Contact forces on a line: energy bounds for AABB and AAABB with masses 3 : 4

Particles on a continuous line, at zero total momentum, have H = Σpᵢ²/2mᵢ − Σgᵢⱼ δ(xᵢ − xⱼ), with ħ = 1, masses m_A = 3 and m_B = 4, and couplings g_AA = 1, g_AB = 2 and g_BB = 0. Like particles are bosons. Bound the bottom E of the spectrum of AABB and AAABB, and test its stability.

Bounds given as decimals are rounded outwards (lower ones down, upper ones up), and decimal values of ε down. Percentages come from the printed numbers.

Pairs. If the kinetic energy is shared out as Σaᵢⱼpᵢⱼ², with pᵢⱼ conjugate to xᵢ − xⱼ, each attractive pair contributes at least −g²/4a. With μ the reduced mass, the naive a = 1/[2μ(N − 1)], for N particles, drops the pairs' overall motion, and Hall and Post's a = (mᵢ + mⱼ)/(2μΣm) does not. Their optimized version also mixes spectators' momenta into each pᵢⱼ (particles are numbered alphabetically). Percentages are gaps to the best upper bound, relative to its size.
For AABB, the attractive pairs AA and AB get a = (1/9, 7/72) and E ≥ −9/4 + 4 × (−72/7) = −1215/28 (114%), or a = (1/7, 7/48) and E ≥ −7/4 + 4 × (−48/7) = −817/28 (44%). With p₁₂ = (p₁ − p₂)/2 and p₁₃ = (p₁ − p₃)/2 − (1/18)p₂ + (1/14)p₄, the shares can be a = (0.097107, 0.19134), rounded down, and E ≥ −23.48 (16%).
For AAABB, the attractive pairs AA and AB get a = (1/12, 7/96) and E ≥ 3 × (−3) + 6 × (−96/7) = −639/7 (134%), or a = (2/17, 49/408) and E ≥ 3 × (−17/8) + 6 × (−408/49) ≥ −56.34 (44%). With p₁₂ = (p₁ − p₂)/2 and p₁₄ = (p₁ − p₄)/2 − (5/62)(p₂ + p₃) + (1/62)p₅, the shares can be a = (0.081726, 0.15626), rounded down, and E ≥ −47.58 (22%).

Orderings. Cut space into the orderings of the particles, and split each contact's g into shares y and y′ for the two orderings that meet there. In one ordering, give the particles numbers u that step up by y from left to right. Completing the squares |∂ᵢΨ + 2mᵢuᵢΨ|², with Σmu shifted to 0, absorbs those shares and leaves the energy ε = −2[Σmu² − (Σmu)²/Σm], so E ≥ min ε. One choice is y = g/2. Another is Barta's, 2mᵢuᵢ = −∂ᵢ ln ψ for ψ = exp(−Σκᵢⱼ|xᵢ − xⱼ|) with κ = μg, and then ε is ψ's local energy. Mirror images are counted together.
For AABB, κ = 3/2 (AA), 24/7 (AB) and 0 (BB).
ordering | ε for y = g/2 | 2mu from ψ | its ε
AABB | −321/28 | −117/14, −75/14, 48/7, 48/7 | −789/28
ABAB | −244/7 | −117/14, 0, 3/2, 48/7 | −501/28
ABBA | −12 | −117/14, 0, 0, 117/14 | −23.29
BAAB | −103/4 | −48/7, −3/2, 3/2, 48/7 | −12.51
Halving is limited by ABAB, where u = (0, 1, 2, 3) and E ≥ −2[52 − 22²/14] = −244/7 (72%). Barta's choice is limited by AABB, and gives E ≥ −789/28 (39%).
For AAABB, κ = 3/2 (AA), 24/7 (AB) and 0 (BB).
ordering | ε for y = g/2 | 2mu from ψ | its ε
AAABB | −375/17 | −69/7, −48/7, −27/7, 72/7, 72/7 | −2595/49
AABAB | −953/17 | −69/7, −48/7, 24/7, 3, 72/7 | −1971/49
AABBA | −393/17 | −69/7, −48/7, 24/7, 24/7, 69/7 | −2115/49
ABAAB | −863/17 | −69/7, −24/7, 0, 3, 72/7 | −1587/49
ABABA | −64 | −69/7, −24/7, 0, 24/7, 69/7 | −1731/49
BAAAB | −39 | −72/7, −3, 0, 3, 72/7 | −1443/49
Halving is limited by ABABA, where u = (0, 1, 2, 3, 4) and E ≥ −2[100 − 34²/17] = −64 (64%). Barta's choice is limited by AAABB, and gives E ≥ −2595/49 (36%).

Best shares. Maximizing min ε, with y + y′ ≥ g at each contact, is a convex problem, whose solution is rounded here. The last column compares its multipliers with the orderings' probabilities in the best one-term trial state, each rounded so that they add up to 1. For AABB:
ordering | y | ε | probability
AABB | 0.5, 1.45, 0 | −20.57 | 0.304 / 0.259
ABAB | 1.14, 0.55, 0.69 | −20.46 | 0.352 / 0.370
ABBA | 1.31, 0, 1.31 | −20.60 | 0.182 / 0.176
BAAB | 0.86, 0.5, 0.86 | −20.47 | 0.162 / 0.195
So E ≥ −20.60, and with six decimals in y, E ≥ −20.52 (1.1%, 0.05 s).
For AAABB:
ordering | y | ε | probability
AAABB | 0.5, 0.5, 1.569, 0 | −39.27 | 0.165 / 0.143
AABAB | 0.5, 1.259, 0.431, 0.748 | −39.22 | 0.200 / 0.194
AABBA | 0.5, 1.428, 0, 1.252 | −39.26 | 0.223 / 0.219
ABAAB | 0.995, 0.741, 0.5, 0.889 | −39.27 | 0.207 / 0.221
ABABA | 1.111, 0.572, 0.572, 1.111 | −39.23 | 0.119 / 0.125
BAAAB | 1.005, 0.5, 0.5, 1.005 | −39.25 | 0.086 / 0.098
So E ≥ −39.27, and with six decimals in y, E ≥ −39.25 (0.54%, 0.03 s).

Upper bounds. The state exp(−Σ c × gap between neighbours) is continuous if each rate c depends only on the two groups that the gap separates, and an ordering then has weight Π1/c, as does its mirror image.
For AABB, ψ has c = 117/14 (A|ABB), 48/7 (B|AAB), 96/7 (AA|BB) and 117/14 (AB|AB), and the weighted mean of its unrounded ε gives E ≤ −19.86. Rates (8, 7.6, 13, 9.1) give −20.18, and a sum of six such terms gives −20.29 (2.1 s).
For AAABB, ψ has c = 69/7 (A|AABB), 72/7 (B|AAAB), 117/7 (AA|ABB), 93/7 (AB|AAB) and 144/7 (BB|AAA), and the weighted mean of its ε gives E ≤ −38.63. Rates (9.7, 11, 16, 14, 19) give −38.92, and a sum of six such terms gives −39.04 (2.2 s).

Result. The same method bounds the fragments, whose energies are the break-up thresholds. For AABB, −20.52 ≤ E ≤ −20.29. The thresholds obey E(AAB) ≥ −9.59, E(ABB) ≥ −7.54, E(AB) + E(AB) ≥ −6.86 and E(BB) + E(AA) ≥ −0.75, so AABB is stable by at least 10. For AAABB, −39.25 ≤ E ≤ −39.04. The thresholds obey E(AABB) ≥ −20.52, E(AAAB) ≥ −19.20, E(AAB) + E(AB) ≥ −13.02 and E(ABB) + E(AA) ≥ −8.29, and the rest are no lower than the last, so AAABB is stable by at least 18.